14 spin-polarized electrons on Haldane's sphere at 2l = 25 with gate-screened repulsion

N = 14 spin-polarized electrons share the 26 orbitals of one Landau level on a sphere, a finite shell with l = 25/2. That is the value 2l = 2 N − 3 of the Moore–Read ν = 1/2 state. With n_m the number of pairs of angular momentum 2l − m (m odd), and Haldane's pseudopotentials V_m as coefficients,
H = 0.2528 n₁ + 0.1091 n₃ + 0.0678 n₅ + 0.0489 n₇ + 0.0384 n₉ + 0.0318 n₁₁ + 0.0275 n₁₃ + 0.0246 n₁₅ + 0.0225 n₁₇ + 0.0211 n₁₉ + 0.0201 n₂₁ + 0.0195 n₂₃ + 0.0193 n₂₅.
These are the rounded values for 1/r − 1/√(r² + 16) (in units of e²/εℓ) in the n = 0 Landau level, with r the chord in magnetic lengths ℓ and radius √(25/2). There is no neutralizing background. Bound the ground-state energy E.

Bounds are rounded outwards (lower ones down, upper ones up), and the certificate's constant down. Gaps come from the printed numbers.

The 13 numbers n_m ≥ 0 sum to 91. Spread evenly over the pair states they give 7.345, the mean energy of all 9,657,700 states. The occupations 10001111110000001111110001 of the L_z orbitals give E ≤ 6.650. An unrestricted determinant (0.2 s) gives E ≤ 6.537. The best vector in 194,668 occupation states (46 s) gives E ≤ 6.324. Gaps to the best upper bound are given as shares of the 1.021 gained below that mean.

Minimizing ⟨H⟩ over mean n_m, under conditions that every state obeys, bounds E from below. The rank-k density multipole has the square G_k = 14 + 2 Σ R_k(m) n_m ≥ 0, where the 6j symbol in R_k(m) = 26(−1)^m{25/2 25/2 25−m; 25/2 25/2 k} makes it a polynomial in x = (25 − m)(26 − m)/337.5 − 1: R₁ = x, R₂ = (675 x² + 2 x − 225)/448. The twelve holes form h_m = n_m − (1/13) w_m ≥ 0 pairs in a channel of w_m states, so n₁ ≥ 49/13, n₃ ≥ 45/13, n₅ ≥ 41/13 and so on.
With G₁ alone, the minimum 4.034 has n₇ = 51.4 and n₉ = 39.6, where R₁ ≈ 0.013, −0.194 and G₁ = 0. Dually, with rounded multipliers, every V_m ≥ 0.0482 + 0.0506 R₁, and Σ R_k n_m ≥ −7, so E ≥ 91·0.0482 − 7·0.0506 ≥ 4.032.
With G₁ and G₂ alone, the minimum 4.952 has n₅ = 795/13, n₇ ≈ 7.79 and n₂₅ = 419/19, where R₂ ≈ −0.411, −0.502, 1.000 and G₁ = G₂ = 0. Dually, again with rounded multipliers, every V_m ≥ 0.0620 + 0.0708 R₁ + 0.0280 R₂, so E ≥ 91·0.0620 − 7·0.0988 ≥ 4.950.
With G₁, …, G₃ alone, the minimum 5.636 has n₃ ≈ 30.22, n₅ ≈ 18.71, n₁₃ ≈ 12.46 and n₁₅ ≈ 29.61, where R₃ ≈ −0.442, −0.340, 0.423, 0.252 and G₁ = G₂ = G₃ = 0.
With G₁, …, G₄ alone, the minimum 5.789 has n₁ ≈ 0.431, n₃ ≈ 37.96, n₁₁ ≈ 38.69, n₁₃ ≈ 4.86 and n₂₅ ≈ 9.06, where R₄ ≈ −0.277, −0.315, −0.060, −0.341, 1.000 and G₁ = G₂ = G₃ = G₄ = 0.
Each row gives the bound, and the multipole that its minimum violates most, both from unrounded n_m.
conditions | E ≥ | gap | worst multipole | time
G_k, k ≤ 1 | 4.034 | 224% | G₂ = −73 | <1 ms
G_k, k ≤ 2 | 4.952 | 134% | G₃ = −72 | <1 ms
G_k, k ≤ 3 | 5.636 | 67% | G₄ = −33 | 1 ms
G_k, k ≤ 4 | 5.789 | 52% | G₁₁ = −44 | 2 ms
G_k, k ≤ 5 | 5.905 | 41% | G₁₁ = −11 | 2 ms
G_k, k ≤ 6 | 5.905 | 41% | G₁₁ = −11 | 2 ms
G_k, k ≤ 8 | 5.905 | 41% | G₁₁ = −11 | 3 ms
G_k, k ≤ 10 | 5.906 | 41% | G₁₁ = −11 | 4 ms
G_k, k ≤ 12 | 5.948 | 37% | G₁₃ = −8.7 | 5 ms
G_k, k ≤ 16 | 5.975 | 34% | G₂₁ = −5.0 | 7 ms
G_k, k ≤ 20 | 5.975 | 34% | G₂₁ = −5.0 | 10 ms
G_k, k ≤ 25 | 5.978 | 34% | all ≥ 0 | 10 ms
all G_k, holes | 5.998 | 32% | all ≥ 0 | 20 ms
Onsager's choice, subtracting the potential's own multipole expansion, gives 4.221 (gap 206%).

A rounded certificate for the full linear program subtracts
0.05644 G₁ + 0.03819 G₂ + 0.0178 G₃ + 0.00493 G₄ + 0.00021 G₁₀ + 0.0008 G₁₁ + 0.00023 G₁₂ + 0.00019 G₁₄ + 0.05354 h₁ + 0.00144 h₇ + 0.001 h₁₇ + 0.00075 h₁₉
from H, leaving the constant −1.45510 and pair energies ≥ 0.08188. So E ≥ 91·0.08188 − 1.45510 ≥ 5.995. The best trial state's excess of 0.329 over that sits, by unrounded values, in h₁ (56%), G₃ (14%), G₂ (11%), G₄ (8%) and G₁ (4%), with the other 7% in smaller terms. The unrounded certificate, which isn't printed, proves the stronger 5.998.

For cubic O, O†O + OO† has no three-body part, so it constrains the n_m too. Its positivity for O = a†a†a† (T1: 33 blocks up to 4×4, 60 ms) gives 6.140 (gap 18%). Adding O = a†a†a (T2: 37 blocks up to 13×13, 0.2 s) gives 6.242 (gap 8.0%). In all, 6.242 ≤ E ≤ 6.324, with the lower bound from the run with T2, whose own certificate isn't printed.

The mean n_m for m ≤ 19 at each optimum, and the structure factor from all the unrounded n_m (uncertified):
m | x | spread evenly | linear program | + T1, T2 | best trial
1 | 0.78 | 13.72 | 3.77 | 6.49 | 7.20
3 | 0.50 | 12.60 | 25.43 | 19.44 | 18.37
5 | 0.24 | 11.48 | 11.49 | 12.08 | 11.60
7 | 0.01 | 10.36 | 2.85 | 7.68 | 8.74
9 | −0.19 | 9.24 | 6.20 | 8.63 | 9.36
11 | −0.38 | 8.12 | 13.93 | 9.77 | 9.32
13 | −0.54 | 7.00 | 14.58 | 8.65 | 7.82
15 | −0.67 | 5.88 | 2.56 | 6.18 | 5.94
17 | −0.79 | 4.76 | 1.31 | 4.11 | 4.52
19 | −0.88 | 3.64 | 1.00 | 3.10 | 3.55
G_k/14 for k = 1, …, 12, linear program: 0, 0, 0, 0, 0.32, 3.13, 1.20, 0.42, 0.93, 0, 0, 0.
+ T1, T2: 0.00, 0.05, 0.14, 0.29, 0.83, 1.66, 1.03, 0.74, 0.52, 0.36, 0.26, 0.22.
Best trial: 0.02, 0.06, 0.18, 0.39, 0.81, 1.37, 1.08, 0.72, 0.51, 0.37, 0.28, 0.27.

Adding ⟨H⟩ ≤ 6.324 and extremizing each quantity proves that every ground state has 6.38 ≤ ⟨n₁⟩ ≤ 7.77, 15.71 ≤ ⟨n₃⟩ ≤ 20.51, 8.35 ≤ ⟨G₆⟩ ≤ 30.28 and G₁ ≤ 1.17. As L(L + 1) = 168.75 G₁, its angular momentum is L ≤ 13, out of a possible 84.